Moment hierarchy for a Kitaev-type model in a field on a three-coordinated hexagonal net, K = (1, 1, 1), h = 0.1

Spins 1/2 with Pauli matrices σ = (X, Y, Z) sit on an infinite three-coordinated hexagonal net. Its 3D cell has twelve sites (A1 to A12), and A11(0,1,1) is A11 shifted by (0,1,1) cells. Each cell's 18 bonds form three symmetry classes:
class 1, K₁ = 1: x-bonds A1–A2, A3–A6; y-bonds A9–A12, A10–A11; z-bonds A4–A8, A5–A7 (making dimers)
class 2, K₂ = 1: x-bonds A4–A5, A9–A10; y-bonds A1–A6, A7–A8; z-bonds A2–A3, A11–A12 (making dimers)
class 3, K₃ = 1: x-bonds A7–A11(0,1,1), A8–A12(0,0,1); y-bonds A2–A5(1,0,0), A3–A4; z-bonds A1–A10(1,1,0), A6–A9 (making dimers)
H = Σ K σᵞᵢσᵞⱼ − h Σ (Xᵢ + Yᵢ + Zᵢ) counts each bond once, with h = 0.1. Here γ is the bond's own axis. Bound the ground-state energy per site, e.

Bounds and proved ranges are rounded outwards (lower ends down, upper ends up), and the levels in the term-by-term sum down; a tiny safety margin can shift even round values. Gaps and percentages come from the printed numbers.

Let k₁, k₂, k₃ be the means of ⟨σᵞσᵞ⟩ over each class and m that of ⟨X + Y + Z⟩ over the sites. Then e = 0.5 k₁ + 0.5 k₂ + 0.5 k₃ − 0.1 m. A symmetry that permutes the bonds' axes permutes X, Y and Z with them, by a rotation that includes time reversal if the permutation is odd. One bond is diagonal in Bell states, with levels −1, −1, 1, 1. X + Y + Z is ±√3. Term by term, e ≥ −(3/2) × 1 − 0.1733 = −1.6733.

Any state bounds e from above. These repeat a unit along the given cell vectors, perhaps with commuting or disjoint gates on top, so that interval arithmetic can evaluate them on the infinite lattice.
optimized unit | repeated by | e ≤
twelve unentangled spins | (1,0,0) (0,1,0) (0,0,1) | −0.5074
twelve spins with 18 commuting gates exp(−iθSᶻSᶻ), one a bond, in local axes | (1,0,0) (0,1,0) (0,0,1) | −0.7245
one 12-site cluster | (1,0,0) (0,1,0) (0,0,1) | −0.7624
one 16-site and one 8-site cluster joined by five 4-site gates | (1,1,−1) (1,0,0) (0,1,1) | −0.7930

The matrix ⟨P†Q⟩ over any list of operators is positive semidefinite in every state. A ground state averaged over symmetries keeps its energy, so entries can be equated under translations and 12 point operations. Optimizing over the remaining entries, or moments, is a semidefinite program, whose dual certificate is verified in interval arithmetic. The list is centred on A1, with 1 included, and reach is the sum of an operator's sites' distances from the centre, in bonds. For example, with A1, A2, A6, A10(1,1,0) as sites 0 to 3, the matrix's real part includes
P \ Q | X₀ | X₁ | iY₀ | iY₀Z₃ | iZ₀Y₂
X₀ | 1 | k₁ | −⟨Z₀⟩ | −k₃ | k₂
X₁ | k₁ | 1 | 0 | 0 | 0
iY₀ | −⟨Z₀⟩ | 0 | 1 | ⟨Z₀⟩ | 0
iY₀Z₃ | −k₃ | 0 | ⟨Z₀⟩ | 1 | 0
iZ₀Y₂ | k₂ | 0 | 0 | 0 | 1

rung | operators added (how many) | moments | e ≥ | relative gap to −0.7930 | uncertified k₁, k₂, k₃, m | seconds
1 | X, Y, Z to reach 1 (12); H's own bond strings to reach 1 (3) | 66 | −0.8730 | 10% | −0.57, −0.57, −0.57, 0.14 | <0.1
2 | X, Y, Z to reach 2 (27) | 195 | −0.8730 | 10% | −0.57, −0.57, −0.57, 0.14 | <0.1
3 | other Pauli strings on bonds to reach 1 (24) | 471 | −0.8707 | 9.8% | −0.57, −0.57, −0.57, 0.09 | 0.2
4 | three-spin products to reach 2 (81) | 1353 | −0.8704 | 9.8% | −0.57, −0.57, −0.57, 0.09 | 2
5 | H's own bond strings to reach 5 (18); products of spins two steps apart to reach 2 (72) | 3315 | −0.8434 | 6.4% | −0.57, −0.57, −0.52, 0.10 | 28
Three-spin products live on connected triples.

Starting from rung 4's −0.8704, each group of operators is either dropped or extended by one shell, and the extensions' gains were used to choose rung 5:
operators | e ≥ if dropped | next reach (how many) | moments | e ≥ if extended
X, Y, Z | −0.8707 | not run | – | –
H's own bond strings | −0.8707 | 3 (9) | 1569 | −0.8699
other Pauli strings on bonds | −0.8707 | not run | – | –
products of spins two steps apart | absent | 2 (72) | 1650 | −0.8699
three-spin products | −0.8707 | not run | – | –

Rung 5 raises the −1.6733 found by hand to −0.8434, with a separate certificate that isn't printed. So −0.8434 ≤ e ≤ −0.7930, which is 0.2856 to 0.3360 below the unentangled state's −0.5074. Diagonalizing 12 sites with periods (1,0,0) (0,1,0) (0,0,1) gives an uncertified −0.8468, which the lower bound rules out for the infinite lattice. Minimizing and maximizing a mean under rung 4 and e ≤ −0.7930 bounds it too.
symmetry-averaged mean | rung 5, uncertified | best trial state | proved range
k₁ | −0.574 | −0.632 | −0.862 to −0.182
k₂ | −0.574 | −0.634 | −0.862 to −0.184
k₃ | −0.519 | −0.304 | not run
m | 0.097 | 0.079 | −0.284 to 0.473

At other values of h, rung 4 and a state with commuting gates, its repeating unit and angles chosen afresh for each row, give these bounds, beside the rung's uncertified means:
h | e ≥ | e ≤ | relative gap | k₁ | k₂ | k₃ | m
0.3 | −0.9065 | −0.7595 | 19% | −0.55 | −0.55 | −0.55 | 0.28
0.5 | −0.9823 | −0.8407 | 17% | −0.49 | −0.49 | −0.50 | 0.49
0.9 | −1.2893 | −1.2177 | 5.9% | −0.20 | −0.21 | −0.24 | 1.08